Ground-state bootstrap of coupled anharmonic modes

On the whole of ℝ², with ħ = 1, H = ½(p_x² + p_y²) + V and
  V = −0.5x² + 0.25x⁴ − 0.5y² + y⁴ − 0.25x²y − 0.5xy² − 0.5y.
Bound the ground energy E₀ on both sides.

Bounds, including derived ones, are rounded outwards (lower ones down, upper ones up). Widths, growth factors and percentages come from the printed numbers, and keep two significant digits.

The partial derivatives of V are
  V_x = x³ − 0.5xy − 0.5y² − x
  V_y = 4y³ − 0.25x² − xy − y − 0.5
Stationarity, ⟨[H, O]⟩ = 0, gives
  O = xp_x: ⟨p_x²⟩ = ⟨x⁴⟩ − 0.5⟨x²y⟩ − 0.5⟨xy²⟩ − ⟨x²⟩
  O = yp_y: ⟨p_y²⟩ = 4⟨y⁴⟩ − 0.25⟨x²y⟩ − ⟨xy²⟩ − ⟨y²⟩ − 0.5⟨y⟩
  O = p_x: ⟨x³⟩ − 0.5⟨xy⟩ − 0.5⟨y²⟩ − ⟨x⟩ = 0
  O = p_y: 4⟨y³⟩ − 0.25⟨x²⟩ − ⟨xy⟩ − ⟨y⟩ − 0.5 = 0
So E₀ = ⟨ε⟩, with ε = 0.75x⁴ + 3y⁴ − 0.625x²y − 1.25xy² − x² − y² − 0.75y.

Every state has ⟨O†O⟩ ≥ 0, and the ground state also has ⟨O†[H, O]⟩ ≥ 0, as O cannot lower its energy. For O = ∂_x + W, with a polynomial W, these are ⟨P⟩ ≥ 0 and ⟨N⟩ ≥ 0, where
  P = xV_x + W² − W_x, N = ½V_xx − 2WV_x + 0.5|∇W|², and likewise in the other variables.

From below:
  O = ∂_x + 0.1 + 0.4x + 0.2y + 0.2x² − 0.9y²: P₁ = 1.04x⁴ − 0.36x²y² + 0.81y⁴ + 0.16x³ − 0.42x²y − 1.22xy² − 0.36y³ − 0.8x² + 0.16xy − 0.14y² − 0.32x + 0.04y − 0.39
  O = ∂_y − 0.3 − 0.1x + 0.9y − 0.2x² + 0.6y²: P₂ = 0.04x⁴ − 0.24x²y² + 4.36y⁴ + 0.04x³ − 0.61x²y − 1.12xy² + 1.08y³ + 0.13x² − 0.18xy − 0.55y² + 0.06x − 2.24y − 0.81
  ε − 0.5P₁ − 0.5P₂ = 0.21x⁴ + 0.3x²y² + 0.415y⁴ − 0.1x³ − 0.11x²y − 0.08xy² − 0.36y³ − 0.665x² + 0.01xy − 0.655y² + 0.13x + 0.35y + 0.6
This equals −0.07 + vᵀGv, where the positive pivots of G's Gaussian elimination show that it is a sum of squares:
  v = (y², x², y, x, 1), G = [0.415, 0.15, −0.18, −0.04, −0.38; 0.15, 0.21, −0.055, −0.05, −0.345; −0.18, −0.055, 0.105, 0.005, 0.175; −0.04, −0.05, 0.005, 0.025, 0.065; −0.38, −0.345, 0.175, 0.065, 0.67], pivots ≈ 0.42, 0.16, 0.026, 0.0092, 0.013
Hence E₀ ≥ −0.07.

From above:
  O = ∂_x + 1.8x − 0.1y: N₃ = −3.6x⁴ + 0.2x³y + 1.8x²y + 1.7xy² − 0.1y³ + 5.1x² − 0.2xy − 0.25y + 1.125
  O = ∂_y − 0.1x + 2.4y: N₄ = 0.8xy³ − 19.2y⁴ − 0.05x³ + x²y + 4.8xy² − 0.2xy + 10.8y² − 0.6x + 2.4y + 2.385
  −ε − 0.22N₃ − 0.21N₄ − 0.02V_x − 0.17V_y = 0.042x⁴ − 0.044x³y − 0.168xy³ + 1.032y⁴ − 0.0095x³ + 0.019x²y − 0.132xy² − 0.658y³ − 0.0795x² + 0.266xy − 1.258y² + 0.146x + 0.471y − 0.66335
This equals −1.24 + vᵀGv:
  v = (y², xy, x², y, x, 1), G = [1.032, −0.084, −0.016, −0.329, −0.097, −0.69; −0.084, 0.032, −0.022, 0.031, 0.013, 0.095; −0.016, −0.022, 0.042, −0.0035, −0.00475, −0.049; −0.329, 0.031, −0.0035, 0.122, 0.038, 0.2355; −0.097, 0.013, −0.00475, 0.038, 0.0185, 0.073; −0.69, 0.095, −0.049, 0.2355, 0.073, 0.57665], pivots ≈ 1.0, 0.025, 0.020, 0.015, 0.0060, 0.025
Hence E₀ ≤ 1.24.

Give weight 1 to x and y and weight 2 to each momentum. Both conditions, for all O up to a total weight, and stationarity, for products of two such O, form a semidefinite program in the moments. Its least and greatest ⟨H⟩ bound E₀, and its duals are checked exactly. The width between the bounds is relative to the zero-point energy, E₀ − min V ≈ 1.74.

constraints | free moments | lower | upper | width | seconds
⟨V⟩ with position moments only | 14 | −1.2388 | none | — | 0.01
weight 2, without ⟨O†[H, O]⟩ ≥ 0 | 11 | 0.01 | none | — | 0.02
weight 2 (8 operators) | 17 | 0.01 | 1.15 | 0.66 | 0.02
weight 3 (16 operators) | 35 | 0.480 | 0.65 | 0.098 | 0.08
weight 4 (30 operators) | 52 | 0.50390 | 0.516 | 0.0070 | 0.4
weight 5 (50 operators) | 85 | 0.5041201 | 0.504180 | 3.4×10⁻⁵ | 2
weight 6 (80 operators) | 115 | 0.50412168 | 0.50412219 | 2.9×10⁻⁷ | 11

Trial states give E₀ ≤ 0.526 (Hartree product) and E₀ ≤ 0.50412172 (44 oscillator states a variable). The bootstrap's upper bound passes the first at weight 4.

With constraints left out at weight 5, each bound's distance from the opposite end of the best interval, [0.50412168, 0.50412172], grows by the factor in brackets:

restriction | lower | upper
no product of two momenta | 0.50398 (×87) | 0.5074 (×56)
no O above weight 2 mixes variables | 0.50350 (×380) | 0.524 (×340)
⟨O†O⟩ only without momenta | 0.50344 (×420) | 0.5097 (×96)
⟨O†[H, O]⟩ ≥ 0 only to weight 4, stationarity kept | 0.50390 (×140) | 0.516 (×200)
no O of weight 5 acts on x | 0.50398 (×87) | 0.5126 (×150)

The same constraints bound other means. The further columns are uncertified.

mean of | certified at weight 5 | a loose optimum at weight 2, without ⟨O†[H, O]⟩ ≥ 0 | Hartree product state
x | [0.43946, 0.43967] | 0.13 | 0.42
y | [0.33809, 0.33814] | 0.22 | 0.32
x² | [0.84945, 0.84958] | 1.29 | 0.81
y² | [0.43360, 0.43364] | 0.52 | 0.42
xy | [0.21333, 0.21344] | 0.23 | 0.13
x⁴ | [1.61979, 1.62013] | 1.74 | 1.49
p_x² | [0.46882, 0.46896] | 0.21 | 0.46

The covariance of x and y is in [0.06465, 0.06487], so they are correlated. The variance of y is at least 0.319, so the dipole sum rule makes its polarizability at least 4 × 0.319² ≥ 0.407. A Gaussian with variances 0.56 and 0.29, centred at (0.29, 0.27), gives E₀ ≤ 0.612, above the best upper bound by 6.2% of the zero-point energy.